Weighted clusters for the SU(4) Heisenberg model on the J₁–J₂ Lieb lattice, J = (1, 0.6)

SU(4) spins, each with four colours, sit on the infinite J₁–J₂ Lieb lattice. Its 2D cell has three sites (A1, A2, B), and B(0,1) is B shifted by (0,1) cells. Each cell's eight bonds form two symmetry classes:
class 1, J₁ = 1: A1–B, A1–B(0,1), A2–B, A2–B(1,0) (first neighbours, making a connected net)
class 2, J₂ = 0.6: A1–A2, A1–A2(−1,0), A1–A2(0,1), A1–A2(−1,1) (second neighbours, making a connected net)
H = Σ J Pᵢⱼ counts each bond once. Pᵢⱼ swaps two sites' colours. Bound the ground-state energy per site, e.

Bounds are rounded outwards (lower ones down, upper ones up), and a tiny safety margin can shift even round values. Unless stated otherwise, gaps and percentages come from the printed numbers.

Let p₁, p₂ be the means of ⟨P⟩ over each class. Then e = (4/3)p₁ + 0.8 p₂. The contents of Young diagrams with at most four rows show 4p₁ ≥ −3 on a four-arm star (B, A1, A2, A1(0,−1), A2(−1,0)) and 2p₁ + 4p₂ ≥ −3 on a six-arm star (A1, A2, B, A2(−1,0), A2(0,1), B(0,1), A2(−1,1)). Multiplying by 7/30 and 0.2 and summing gives e ≥ −1.3000.

Any state bounds e from above. These repeat a unit along the given cell vectors, perhaps with commuting or disjoint gates on top, so that interval arithmetic can evaluate them on the infinite lattice.
optimized unit | repeated by | e ≤
three unentangled spins | (1,0) (0,1) | 10⁻⁶
three 8-site clusters | (3,−2) (1,2) | −0.7469
one 8-site and one 7-site cluster joined by seven 2-site gates | (2,−1) (1,2) | −0.7568

For Anderson's cluster bound, spread one cell's total couplings, 4 for p₁ and 2.4 for p₂, over the matching terms in a cluster, to make an operator W. Averaged over its symmetry copies, ⟨W⟩ = 3e in the ground state, so e ≥ λ/3 for its lowest eigenvalue λ. The weights can be tuned, and other terms added with weights that cancel over equivalent places, since neither changes that average. These are five of 37 clusters tried with tuned weights, each the best trade-off of bound and simplicity in its size range, except IV, picked as a weaker contrast:
I, B with its four neighbours: B, A1, A2, A1(0,−1), A2(−1,0)
II, a triangle with four of its eight neighbours: A1, A2, B, A1(0,−1), A2(−1,0), B(1,0), B(0,1)
III, A1 with its six neighbours and one further site: A1, B, B(0,1), A2, A2(−1,0), A2(0,1), A2(−1,1), A1(0,−1)
IV, a class-2 square with four of its 13 neighbours: A1, A2, A1(0,−1), A2(−1,0), B(1,0), B(−1,0), B(0,1), B(0,−1)
V, a class-1 bond with its six neighbours and two further sites: A1, B, A1(0,−1), B(0,1), A1(0,1), A2, A2(−1,0), B(0,−1), A2(0,1), A2(−1,1)

The table has certified lower bounds on e, with the number of free weights in brackets. The gap is from a row's best bound to the best trial state's energy, relative to 1.2901, that state's depth below the infinite-temperature energy 8/15.
cluster | sites | bonds by class | equal weights | tuned weights | added pair terms | added three-site terms | gap | seconds
I | 5 | 4+4 | −1.4001 | none free | none free | none free | 50% | <0.1
II | 7 | 6+4 | −1.3553 | −1.2785 (4) | −1.2664 (5) | −1.2623 (11) | 39% | 0.7
III | 8 | 7+6 | −1.5939 | −1.1899 (6) | −1.1867 (9) | −1.1772 (22) | 33% | 1
IV | 8 | 4+4 | −1.7434 | none free | none free | none free | 76% | 0.1
V | 10 | 9+8 | −1.3439 | −1.1586 (9) | −1.1520 (18) | not run | 31% | 9
On V, tuned weights close 32% of the gap from −1.3439 and added pair terms 1.1%. The 7 sites of II beat the 8 of IV by 0.4811.

Number the sites of V from 1 to 10. Each row's terms share its weight evenly.
for | terms | equal weight | mean in a ground state of that W | tuned weight
p₁ | 1–2 | 4/9 | −0.650 | 1.15
p₁ | 1–4 | 4/9 | −0.087 | 1.11
p₁ | 2–3 | 4/9 | −0.283 | 0.49
p₁ | 2–6, 2–7 | 8/9 | −0.998 | 0.42
p₁ | 3–8 | 4/9 | −0.814 | 0.03
p₁ | 4–5 | 4/9 | −0.857 | 0.44
p₁ | 4–9, 4–10 | 8/9 | −0.998 | 0.36
p₂ | 1–6, 1–7 | 0.6 | −0.677 | 1.11
p₂ | 1–9, 1–10 | 0.6 | 0.006 | 1.12
p₂ | 3–6, 3–7 | 0.6 | −0.209 | 0.09
p₂ | 5–9, 5–10 | 0.6 | −0.888 | 0.08
Equal weights let p₁ be −0.998 on 2–6 but −0.087 on the equivalent 1–4. Tuning gives these two terms the weights 0.21 and 1.1, and both means become −0.655 in a mixture of the tuned W's lowest states. For the Young diagrams [3,3,2,2], [4,2,2,2], [4,3,2,1], [3,3,3,1], [5,2,2,1], W's lowest levels are −3.4771, −3.4747, −3.4494, −3.4489, −3.4461, and no other sector goes below the least of them. With these rounded weights, interval Cholesky factorization proves W ≥ −3.4771, so e ≥ −1.1591. The table's −1.1586 comes from a separate certificate, with the weights tuned to seven decimals.

That optimum still tells apart operators that the lattice makes equivalent. Added terms equalize the sets (a) and (b) in turn, each the best of up to four tried, using three of the nine further free weights.
set | added terms | mean just before its turn | weight
(a) | P on 2–9, 2–10 | 0.245 | 0.07
(a) | P on 4–6, 4–7 | 0.239 | 0.04
(a) | P on 6–8, 7–8 | −0.026 | −0.11
(b) | P on 2–4 | 0.110 | 0.08
(b) | P on 2–8 | −0.021 | −0.08
The eleven earlier weights are now 0.96, 1.01, 0.53, 0.37, 0.19, 0.49, 0.45, 1.09, 0.99, 0.24, 0.08. With this rounding, W ≥ −3.4576, so e ≥ −1.1526, a gain of 0.0065. With unrounded weights, the two steps bring 72% and 28% of the gain. The table's −1.1520 comes from a separate certificate, with all 18 free weights tuned to seven decimals.

The best lower bound is the table's entry for V with added pair terms, whose certificate isn't printed. So −1.1520 ≤ e ≤ −0.7568, which is 0.7568 to 1.1520 below the unentangled state's 0.
uncertified mean | optimum of cluster V | best trial state | difference × coefficient in e
p₁ | −0.6506 | −0.4821 | 0.2247
p₂ | −0.3556 | −0.1426 | 0.1704
The last column adds up to 0.3951, which differs from cluster V's gap of 0.3952 owing to rounding.

Retuning cluster III, without added terms, at other values of J₂ gives these bounds, beside its uncertified means:
J₂ | e ≥ | p₁ | p₂
0 | −0.9495 | −0.71 | −0.09
0.2 | −1.0079 | −0.70 | −0.30
0.4 | −1.0948 | −0.68 | −0.34
0.8 | −1.2914 | −0.65 | −0.39
1 | −1.3984 | −0.64 | −0.41
1.4 | −1.6267 | −0.60 | −0.44
Used as a trial state at another J₂, the original ground state has energy e + ((4/3)p₂)(J₂ − 0.6), which can't be below that row's bound. Since e ≤ −0.7568, J₂ = 1.4 gives p₂ ≥ (−1.6267 + 0.7568)/(16/15) ≥ −0.816 and J₂ = 0 gives p₂ ≤ (−0.9495 + 0.7568)/(−0.8) ≤ 0.241.